A Delsarte–Yudin test of the 2-element subsets of 8 objects as a ground state of 1/r² on S⁶

N = 28 classical particles lie on the unit sphere in ℝ⁷, and r is the chord between two. The energy E sums 1/r² over all 378 pairs, and E₀ is its minimum. The candidate is the vectors in ℝ⁸ with 2 entries 6 and 6 entries −2, normalized, in the hyperplane of zero sum.

Bounds are rounded outwards (lower ones down, upper ones up). Unlike other decimals, differences from a bound (also as percentages) use its printed value.

Each has squared length 96. Moving j of the positive entries, in C(2, j) C(6, j) ways, lowers the dot product by 64j, so the inner product of the unit vectors is 1 − (2/3)j.

With t = x·y = 1 − r²/2, a pair has f(t) = 1/(2 − 2t). The zonal polynomials of S⁶ are P₁ = t, P₂ = (7t² − 1)/6, P₃ = (3t³ − t)/2, P₄ = (33t⁴ − 18t² + 1)/16, … Decimals are calculated from unrounded values, and then rounded.
t | partners n | f | P₂ | P₃ | P₄
−1/3 | 15 | 3/8 | −1/27 | 1/9 | −1/27
1/3 | 12 | 3/4 | −1/27 | −1/9 | −1/27
So E/N = ½ Σ n f = 117/16. The candidate's structure factors S_k = 1 + Σ n P_k are S₁ = 0, S₂ = 0, S₃ = 4/3, S₄ = 0, so it's a 2-design. Any configuration's S_k are sums of squares, and for h = Σ c_k P_k,
2E/N = 28c₀ − h(1) + Σ n (f − h) + Σ_(k≥1) c_k S_k.
A bound needs h ≤ f and c₁, c₂, … ≥ 0.

Interpolating f at its own −1/3, −1/3, 1/3, 1/3 gives Newton coefficients 3/8, 9/32, 27/64, 81/128, and h = 261/448 + (45/64) P₁ + (243/448) P₂ + (27/64) P₃. It proves E₀/N ≥ 7.031, and misses the candidate by (c₃S₃)/2 ≈ 0.28.

In an ideal 3-design, the 27 partners would have Σt = −1, Σt² = 3, Σt³ = −1. Gauss quadrature puts them at the roots of 10t² + 3t − 1, with weights 9.14, 17.86. The divided differences of f at −1/2, −1/2, 1/5, 1/5 are
order 0: 1/3, 1/3, 5/8, 5/8
order 1: 2/9, 5/12, 25/32
order 2: 5/18, 25/48
order 3: 25/72
Newton's products expand as
t + 1/2 = 1/2 + P₁
(t + 1/2)² = 11/28 + P₁ + (6/7) P₂
(t + 1/2)²(t − 1/5) = 9/140 + (23/60) P₁ + (24/35) P₂ + (2/3) P₃
So h = 129/224 + (547/864) P₁ + (10/21) P₂ + (25/108) P₃. The slack f − h = (25/72)(t + 1/2)²(t − 1/5)²/(1 − t) is nonnegative on [−1, 1). Hence E₀/N ≥ (28c₀ − h(1))/2 = (28 × 129/224 − 23/12)/2, and
7.104 ≤ E₀/N ≤ 7.313.

These bounds differ by 0.209, which is 18% of the 1.13 saved over random positions. Of the slack, 7.4% comes from t = −1/3, 18.5% from t = 1/3 and 74.1% from S₃. The candidate is not a ground state: numerical descent reaches a verified E/N ≤ 7.127, which is below the candidate's E/N by 0.186, or 89% of the gap. So 7.104 ≤ E₀/N ≤ 7.127.

Lower degrees give 6.50 (degree 1, contacts at −0.037) and 6.89 (degree 2, contacts at −1, 0.077).